Quantum bond vibrations in a C₂₀H₁₄⁻ skeleton with three six-membered rings and one eight-membered ring

In a Su–Schrieffer–Heeger model without Coulomb terms, 21 π electrons in all, each of spin ½, move on 20 carbon atoms, bonded along 1–2–3–4–5–6–7–8–9–10–11–12–13–14–15–16–1, 4–13, 7–12, 8–20–19–18–17–9. The one-electron matrix h has −t on each of the 23 bonds, and each t is the coordinate of its own untruncated oscillator, with the potential (t − 1)²/κ and the quantum ω. In units of an unstrained bond's hopping, κ = 1 and ω = 0.2. Enclose the ground energy E, counted from the free oscillators' zero-point energy.

Bounds are rounded outwards (lower ones down, upper ones up), and both terms of a bond's energy are rounded so as to lower it. The tables' gaps come from the printed numbers.

At t = 1, det(x + h) = (x² − 2)²(x¹⁶ − 19x¹⁴ + 141x¹² − 523x¹⁰ + 1031x⁸ − 1062x⁶ + 526x⁴ − 97x² + 1). The occupied Hückel levels are −2.493, −2.155, −1.777, −1.604, −1.414, −1.414, −1.077, −0.915, −0.633, −0.105, 0.105, the last singly, which before rounding give −27.071. A Lewis structure that doubles 1–16, 2–3, 4–13, 5–6, 7–12, 8–20, 9–17, 10–11, 14–15, at t = 2, gives E ≤ −9·3 = −27.

At any geometry the electrons' energy is at least −tr|X| + μ, with X = h − μ, and tr|X| ≤ tr(A + XA⁻¹X)/2 for every matrix A > 0. That is quadratic in the t's, so H lies above a set of softened harmonic oscillators. For μ = 0 and a diagonal A, each atom adds −A/2. A bond gains −ct², with c the mean of 1/A on its two atoms, and its ground energy is −c/(1 − κc) + (ω/2)(√(1 − κc) − 1).
A = 2.5, as in McClelland's bound, gives E ≥ −20·1.25 − 23(0.6667 + 0.0226) = −40.8539. Better, take A = 2.4 on the 14 atoms with two bonds and 2.8 on the six atoms with three bonds:
ten bonds of type 2–2: c = 5/12, 1 − κc = 7/12, energy −0.7143 − 0.0237
eight bonds of type 2–3: c = 65/168, 1 − κc = 103/168, energy −0.6311 − 0.0217
five bonds of type 3–3: c = 5/14, 1 − κc = 9/14, energy −0.5556 − 0.0199
So E ≥ −(14·2.4 + 6·2.8)/2 − 10·0.738 − 8·0.6528 − 5·0.5755 = −40.6799.

From above, relaxing the bonds to t = 1 + κp, with p the bond order, moves the levels to −3.88, −3.40, −2.87, −2.59, −2.31, −2.19, −1.75, −1.46, −1.13, −0.37, 0.37, at an elastic cost of 8.250. From the unrounded levels, that determinant gives E ≤ −35.269, and mixing in states with one phonon and one electron–hole pair gives E ≤ −35.453 (40 ms). The tables give upper minus lower bound relative to the upper bound's gain over Hückel, here 8.382. The choice A = |X|, with μ at the Fermi level, makes the inequality exact at one geometry, but here μ lies on the half-filled level, so |X| is singular. The first two rows are worked above, and the last bound is a separate certificate with a full matrix A.
A | E ≥ | gap
a number | −40.8539 | 64%
by number of bonds | −40.6799 | 62%
optimized (40 ms) | −36.414 | 11%

The optimized A leaves frequencies of 0.23 to 0.80 times ω. Against the determinant it loses 1.145, 25% of that in the potential's minimum and 75% in zero-point energy, while the phonon admixture gains 0.184. Uncertified:
bonds | relaxed t | mean t in the lower bound
1–2 | 1.47 | 1.51
1–16 | 1.74 | 1.68
2–3 | 1.77 | 1.71
3–4 | 1.42 | 1.45
4–5 | 1.59 | 1.56
4–13 | 1.53 | 1.50
5–6 | 1.71 | 1.70
6–7 | 1.55 | 1.54
7–8 | 1.44 | 1.44
7–12, 8–9, 9–17 | 1.57 | 1.55
8–20 | 1.57 | 1.56
9–10 | 1.46 | 1.47
10–11 | 1.81 | 1.77
11–12 | 1.47 | 1.49
12–13 | 1.54 | 1.51
13–14 | 1.45 | 1.48
14–15 | 1.75 | 1.70
15–16 | 1.48 | 1.52
17–18, 19–20 | 1.73 | 1.71
18–19 | 1.59 | 1.59

one change | range of relaxed t | E ≥, optimized A | E ≤ | gap
ω = 0.03 | as above | −35.651 | −35.300 | 4.3%
ω = 0.3 | as above | −36.830 | −35.532 | 15%
ω = 0.5 | as above | −37.609 | −35.670 | 23%
ω = 1 | as above | −39.377 | −35.945 | 39%
κ = 0.1 | 1.04 to 1.08 | −28.096 | −27.914 | 22%
κ = 0.2 | 1.09 to 1.15 | −29.052 | −28.755 | 18%
κ = 0.3 | 1.13 to 1.23 | −29.991 | −29.595 | 16%
κ = 1.2 | 1.50 to 1.98 | −38.232 | −37.127 | 11%
κ = 1.5 | 1.61 to 2.24 | −40.962 | −39.639 | 11%